Temple–Kato bounds from the top down for a quartic potential in two dimensions

(a) A particle in two dimensions has H = −∇² + V with V = 2r⁴ (ħ²/2m = 1). E₀ < E₁ < … are its levels among radial states. Starting from a crude lower bound on E₂, enclose E₁ and then E₀.
(b) E₀ < E₁ < … are its levels with angular momentum ℓ = 3. The rest is as in (a).

Bounds are rounded outwards (lower ones down, upper ones up), and energy variances are rounded up. Gaps and percentages come from the rounded numbers as printed.

(a) Here ∇²ψ = ψ″ + ψ′/r, with weight r.

The harmonic potential V₀ = 9r² has levels eₙ = 3(4n + 2). Since
  V − V₀ + 81/8 = 2r⁴ − 9r² + 81/8 = 2(r² − 9/4)² ≥ 0
min–max gives E₂ ≥ 30 − 81/8 = 159/8.

Write η for a state's mean energy and σ² for its variance. For χ = (r² − 1/2)φ with φ = e^(−5r²/4), (H − 12)χ = (2r⁶ − 29r⁴/4 + 49r²/8 − 1/2)φ. Averaging over the normalized φ², ⟨rⁿ⁺²⟩/⟨rⁿ⟩ = (n + 2)/5, so ⟨r²⟩ = 2/5, ⟨r⁴⟩ = 8/25, ⟨r⁶⟩ = 48/125, ⟨r⁸⟩ = 384/625, ⟨r¹⁰⟩ = 768/625 and ⟨r¹²⟩ = 9216/3125. Then
  ‖χ‖² = ⟨r⁴ − r² + 1/4⟩ = 8/25 − 2/5 + 1/4 = 17/100
  (χ, (H − 12)χ) = ⟨2r⁸ − 33r⁶/4 + 39r⁴/4 − 57r²/16 + 1/4⟩ = 768/625 − 396/125 + 78/25 − 57/40 + 1/4 = 29/5000
  ‖(H − 12)χ‖² = ⟨4r¹² − 29r¹⁰ + 1233r⁸/16 − 1453r⁶/16 + 2865r⁴/64 − 49r²/8 + 1/4⟩ = 36864/3125 − 22272/625 + 29592/625 − 4359/125 + 573/40 − 49/20 + 1/4 = 19037/25000
so η₁ = 12 + (29/5000)/(17/100) = 10229/850 and σ₁² = (19037/25000)/(17/100) − (29/850)² < 4.48. As (H − E₁)(H − 159/8) ≥ 0, E₁ ≥ 10229/850 − 4.48/(159/8 − 10229/850) > 11.4627.

Now E₁ ≥ 34/3 serves in Temple's inequality for the lowest level. For ψ = (1 + 3r²/4)φ with φ = e^(−3r²/2), (H − 3)ψ = (3r⁶/2 − 19r⁴/4 + 9r²/4)φ. Averaging over the normalized φ², ⟨rⁿ⁺²⟩/⟨rⁿ⟩ = (n + 2)/6, so ⟨r²⟩ = 1/3, ⟨r⁴⟩ = 2/9, ⟨r⁶⟩ = 2/9, ⟨r⁸⟩ = 8/27, ⟨r¹⁰⟩ = 40/81 and ⟨r¹²⟩ = 80/81. Then
  ‖ψ‖² = ⟨9r⁴/16 + 3r²/2 + 1⟩ = 1/8 + 1/2 + 1 = 13/8
  (ψ, (H − 3)ψ) = ⟨9r⁸/8 − 33r⁶/16 − 49r⁴/16 + 9r²/4⟩ = 1/3 − 11/24 − 49/72 + 3/4 = −1/18
  ‖(H − 3)ψ‖² = ⟨9r¹²/4 − 57r¹⁰/4 + 469r⁸/16 − 171r⁶/8 + 81r⁴/16⟩ = 20/9 − 190/27 + 469/54 − 19/4 + 9/8 = 53/216
so η = 3 + (−1/18)/(13/8) = 347/117 and σ² = (53/216)/(13/8) − (4/117)² < 0.15. Thus E₀ ≥ 347/117 − 0.15/(34/3 − 347/117) > 2.9478.

Since E₀ ≤ 347/117, also (H − 347/117)(H − E₁) ≥ 0, and χ gives Kato's E₁ ≤ 10229/850 + 4.48/(10229/850 − 347/117) < 12.5282.

So 2.9478 ≤ E₀ ≤ 2.9659, a gap of 0.61% of the zero-point energy. Numerically (uncertified) E₀ ≈ 2.95430. On the same scale the lower bound misses it by 0.22%, and the upper by 0.39%. The interval 11.4627 ≤ E₁ ≤ 12.5282, around the numerical 12.00677, is 12% of the numerical spacing.

(b) Writing ψ = r³e^(3iθ)f(r) makes f a radial function in 8 dimensions, with ∇²f = f″ + 7f′/r and weight r⁷.

The harmonic potential V₀ = 9r² has levels eₙ = 3(4n + 8). Since
  V − V₀ + 81/8 = 2r⁴ − 9r² + 81/8 = 2(r² − 9/4)² ≥ 0
min–max gives E₂ ≥ 48 − 81/8 = 303/8.

For χ = (r² − 3/2)φ with φ = e^(−3r²/2), (H − 29)χ = (2r⁶ − 12r⁴ + 41r²/2 − 17/2)φ. Averaging over the normalized φ², ⟨rⁿ⁺²⟩/⟨rⁿ⟩ = (n + 8)/6, so ⟨r²⟩ = 4/3, ⟨r⁴⟩ = 20/9, ⟨r⁶⟩ = 40/9, ⟨r⁸⟩ = 280/27, ⟨r¹⁰⟩ = 2240/81 and ⟨r¹²⟩ = 2240/27. Then
  ‖χ‖² = ⟨r⁴ − 3r² + 9/4⟩ = 20/9 − 4 + 9/4 = 17/36
  (χ, (H − 29)χ) = ⟨2r⁸ − 15r⁶ + 77r⁴/2 − 157r²/4 + 51/4⟩ = 560/27 − 200/3 + 770/9 − 157/3 + 51/4 = 5/108
  ‖(H − 29)χ‖² = ⟨4r¹² − 48r¹⁰ + 226r⁸ − 526r⁶ + 2497r⁴/4 − 697r²/2 + 289/4⟩ = 8960/27 − 35840/27 + 63280/27 − 21040/9 + 12485/9 − 1394/3 + 289/4 = 559/108
so η₁ = 29 + (5/108)/(17/36) = 1484/51 and σ₁² = (559/108)/(17/36) − (5/51)² < 11. As (H − E₁)(H − 303/8) ≥ 0, E₁ ≥ 1484/51 − 11/(303/8 − 1484/51) > 27.844.

Now E₁ ≥ 55/2 serves in Temple's inequality for the lowest level. For f = (1 + 5r²/6)φ with φ = e^(−5r²/3), (H − 16)f = (5r⁶/3 − 196r⁴/27 + 80r²/9 − 8/3)φ. Averaging over the normalized φ², ⟨rⁿ⁺²⟩/⟨rⁿ⟩ = 3(n + 8)/20, so ⟨r²⟩ = 6/5, ⟨r⁴⟩ = 9/5, ⟨r⁶⟩ = 81/25, ⟨r⁸⟩ = 1701/250, ⟨r¹⁰⟩ = 10206/625 and ⟨r¹²⟩ = 137781/3125. Then
  ‖f‖² = ⟨25r⁴/36 + 5r²/3 + 1⟩ = 5/4 + 2 + 1 = 17/4
  (f, (H − 16)f) = ⟨25r⁸/18 − 355r⁶/81 + 4r⁴/27 + 20r²/3 − 8/3⟩ = 189/20 − 71/5 + 4/15 + 8 − 8/3 = 17/20
  ‖(H − 16)f‖² = ⟨25r¹²/9 − 1960r¹⁰/81 + 60016r⁸/729 − 33520r⁶/243 + 9536r⁴/81 − 1280r²/27 + 64/9⟩ = 15309/125 − 49392/125 + 210056/375 − 6704/15 + 9536/45 − 512/9 + 64/9 = 1007/375
so η = 16 + (17/20)/(17/4) = 81/5 and σ² = (1007/375)/(17/4) − (1/5)² = 3773/6375. Thus E₀ ≥ 81/5 − (3773/6375)/(55/2 − 81/5) > 16.147.

Since E₀ ≤ 81/5, also (H − 81/5)(H − E₁) ≥ 0, and χ gives Kato's E₁ ≤ 1484/51 + 11/(1484/51 − 81/5) < 29.951.

So 16.147 ≤ E₀ ≤ 16.200, a gap of 0.33% of the height above the bottom of the well. Numerically (uncertified) E₀ ≈ 16.1813. On the same scale the lower bound misses it by 0.21%, and the upper by 0.12%. The interval 27.844 ≤ E₁ ≤ 29.951, around the numerical 29.0174, is 16% of the numerical spacing.